Temple's inequality for a quadratic-plus-quartic potential in two dimensions

(a) A particle in two dimensions has H = −∇² + V with V = r⁴/10 + r²/2 (ħ²/2m = 1). E₀ is its lowest energy. Enclose E₀ from the mean and variance of H in simple states, with a proved bound on the next level.
(b) As in (a), with V = r⁴/5 + r²/2.
(c) As in (a), with V = 2r⁴ + r²/2.

Bounds are rounded outwards (lower ones down, upper ones up), ρ is rounded down, and energy variances are rounded up. Gaps and percentages come from the rounded numbers as printed.

(a) The ground state has no node, so work among radial states. Here ∇²ψ = ψ″ + ψ′/r, with weight r.

Let E₁ be the next level in this sector. The harmonic potential V₀ = r² has levels eₙ = 4n + 2. Since
  V − V₀ + 5/8 = r⁴/10 − r²/2 + 5/8 = (1/10)(r² − 5/2)² ≥ 0
min–max gives E₁ ≥ 6 − 5/8 = 43/8.

If E₁ ≥ ρ, then (H − E₀)(H − ρ) ≥ 0, so a state of mean energy η < ρ and variance σ² gives Temple's bounds η − σ²/(ρ − η) ≤ E₀ ≤ η. Take ρ = 43/8.

For ψ = φ = e^(−r²/2), (H − 2)ψ = (r⁴/10 − r²/2)φ. Averaging over the normalized φ², ⟨rⁿ⁺²⟩/⟨rⁿ⟩ = (n + 2)/2, so ⟨r²⟩ = 1, ⟨r⁴⟩ = 2, ⟨r⁶⟩ = 6 and ⟨r⁸⟩ = 24. Then
  (ψ, (H − 2)ψ) = ⟨r⁴/10 − r²/2⟩ = 1/5 − 1/2 = −3/10
  ‖(H − 2)ψ‖² = ⟨r⁸/100 − r⁶/10 + r⁴/4⟩ = 6/25 − 3/5 + 1/2 = 7/50
so η = 2 − 3/10 = 17/10 and σ² = 7/50 − (3/10)² = 1/20. Thus E₀ ≥ 17/10 − (1/20)/(43/8 − 17/10) = 2479/1470 > 1.6863.

So 1.6863 ≤ E₀ ≤ 1.7000, a gap of 0.81% of the zero-point energy. Numerically (uncertified) E₀ ≈ 1.69272. On the same scale the lower bound misses it by 0.38%, and the upper by 0.43%. Weinstein's η − σ, which is first order in σ, gives only E₀ ≥ 1.4763 for this state.

(b) The harmonic potential V₀ = 16r²/9 has levels eₙ = (4/3)(4n + 2). Since
  V − V₀ + 33/16 = r⁴/5 − 23r²/18 + 33/16 = (1/5)(r² − 115/36)² + 7/324 ≥ 0
min–max gives E₁ ≥ 8 − 33/16 = 95/16.

Take ρ = 95/16.

For ψ = φ = e^(−3r²/5), (H − 12/5)ψ = (r⁴/5 − 47r²/50)φ. Averaging over the normalized φ², ⟨rⁿ⁺²⟩/⟨rⁿ⟩ = 5(n + 2)/12, so ⟨r²⟩ = 5/6, ⟨r⁴⟩ = 25/18, ⟨r⁶⟩ = 125/36 and ⟨r⁸⟩ = 625/54. Then
  (ψ, (H − 12/5)ψ) = ⟨r⁴/5 − 47r²/50⟩ = 5/18 − 47/60 = −91/180
  ‖(H − 12/5)ψ‖² = ⟨r⁸/25 − 47r⁶/125 + 2209r⁴/2500⟩ = 25/54 − 47/36 + 2209/1800 = 2077/5400
so η = 12/5 − 91/180 = 341/180 and σ² = 2077/5400 − (91/180)² < 0.13. Thus E₀ ≥ 341/180 − 0.13/(95/16 − 341/180) > 1.86229.

For ψ = (1 + 3r²/10)φ with φ = e^(−3r²/4), (H − 2)ψ = (3r⁶/50 − 13r⁴/40 + 7r²/20 − 1/5)φ. Averaging over the normalized φ², ⟨rⁿ⁺²⟩/⟨rⁿ⟩ = (n + 2)/3, so ⟨r²⟩ = 2/3, ⟨r⁴⟩ = 8/9, ⟨r⁶⟩ = 16/9, ⟨r⁸⟩ = 128/27, ⟨r¹⁰⟩ = 1280/81 and ⟨r¹²⟩ = 5120/81. Then
  ‖ψ‖² = ⟨9r⁴/100 + 3r²/5 + 1⟩ = 2/25 + 2/5 + 1 = 37/25
  (ψ, (H − 2)ψ) = ⟨9r⁸/500 − 3r⁶/80 − 11r⁴/50 + 29r²/100 − 1/5⟩ = 32/375 − 1/15 − 44/225 + 29/150 − 1/5 = −413/2250
  ‖(H − 2)ψ‖² = ⟨9r¹²/2500 − 39r¹⁰/1000 + 1181r⁸/8000 − 503r⁶/2000 + 101r⁴/400 − 7r²/50 + 1/25⟩ = 256/1125 − 416/675 + 2362/3375 − 503/1125 + 101/450 − 7/75 + 1/25 = 79/2250
so η = 2 + (−413/2250)/(37/25) = 6247/3330 and σ² = (79/2250)/(37/25) − (413/3330)² < 0.00835. Thus E₀ ≥ 6247/3330 − 0.00835/(95/16 − 6247/3330) > 1.87392.

So 1.87392 ≤ E₀ ≤ 1.87598, a gap of 0.11% of the zero-point energy. Numerically (uncertified) E₀ ≈ 1.875464. On the same scale the lower bounds 1.86229 and 1.87392 miss it by 0.70% and 0.082%, and the upper bounds 1.89445 and 1.87598 by 1.0% and 0.028%. Weinstein's η − σ, which is first order in σ, gives only E₀ ≥ 1.78459 for the last state.

(c) The harmonic potential V₀ = 4r² has levels eₙ = 2(4n + 2). Since
  V − V₀ + 49/32 = 2r⁴ − 7r²/2 + 49/32 = 2(r² − 7/8)² ≥ 0
min–max gives E₁ ≥ 12 − 49/32 = 335/32.

Take ρ = 31/3.

For ψ = φ = e^(−9r²/8), (H − 9/2)ψ = (2r⁴ − 73r²/16)φ. Averaging over the normalized φ², ⟨rⁿ⁺²⟩/⟨rⁿ⟩ = 2(n + 2)/9, so ⟨r²⟩ = 4/9, ⟨r⁴⟩ = 32/81, ⟨r⁶⟩ = 128/243 and ⟨r⁸⟩ = 2048/2187. Then
  (ψ, (H − 9/2)ψ) = ⟨2r⁴ − 73r²/16⟩ = 64/81 − 73/36 = −401/324
  ‖(H − 9/2)ψ‖² = ⟨4r⁸ − 73r⁶/4 + 5329r⁴/256⟩ = 8192/2187 − 2336/243 + 5329/648 = 41227/17496
so η = 9/2 − 401/324 = 1057/324 and σ² = 41227/17496 − (401/324)² < 0.825. Thus E₀ ≥ 1057/324 − 0.825/(31/3 − 1057/324) > 3.1456.

For ψ = (1 + 3r²/4)φ with φ = e^(−3r²/2), (H − 3)ψ = (3r⁶/2 − 35r⁴/8 + 11r²/4)φ. Averaging over the normalized φ², ⟨rⁿ⁺²⟩/⟨rⁿ⟩ = (n + 2)/6, so ⟨r²⟩ = 1/3, ⟨r⁴⟩ = 2/9, ⟨r⁶⟩ = 2/9, ⟨r⁸⟩ = 8/27, ⟨r¹⁰⟩ = 40/81 and ⟨r¹²⟩ = 80/81. Then
  ‖ψ‖² = ⟨9r⁴/16 + 3r²/2 + 1⟩ = 1/8 + 1/2 + 1 = 13/8
  (ψ, (H − 3)ψ) = ⟨9r⁸/8 − 57r⁶/32 − 37r⁴/16 + 11r²/4⟩ = 1/3 − 19/48 − 37/72 + 11/12 = 49/144
  ‖(H − 3)ψ‖² = ⟨9r¹²/4 − 105r¹⁰/8 + 1753r⁸/64 − 385r⁶/16 + 121r⁴/16⟩ = 20/9 − 175/27 + 1753/216 − 385/72 + 121/72 = 41/216
so η = 3 + (49/144)/(13/8) = 751/234 and σ² = (41/216)/(13/8) − (49/234)² < 0.073. Thus E₀ ≥ 751/234 − 0.073/(31/3 − 751/234) > 3.1991.

So 3.1991 ≤ E₀ ≤ 3.2095, a gap of 0.32% of the zero-point energy. Numerically (uncertified) E₀ ≈ 3.20688. On the same scale the lower bounds 3.1456 and 3.1991 miss it by 1.9% and 0.24%, and the upper bounds 3.2624 and 3.2095 by 1.7% and 0.082%. Weinstein's η − σ, which is first order in σ, gives only E₀ ≥ 2.9392 for the last state.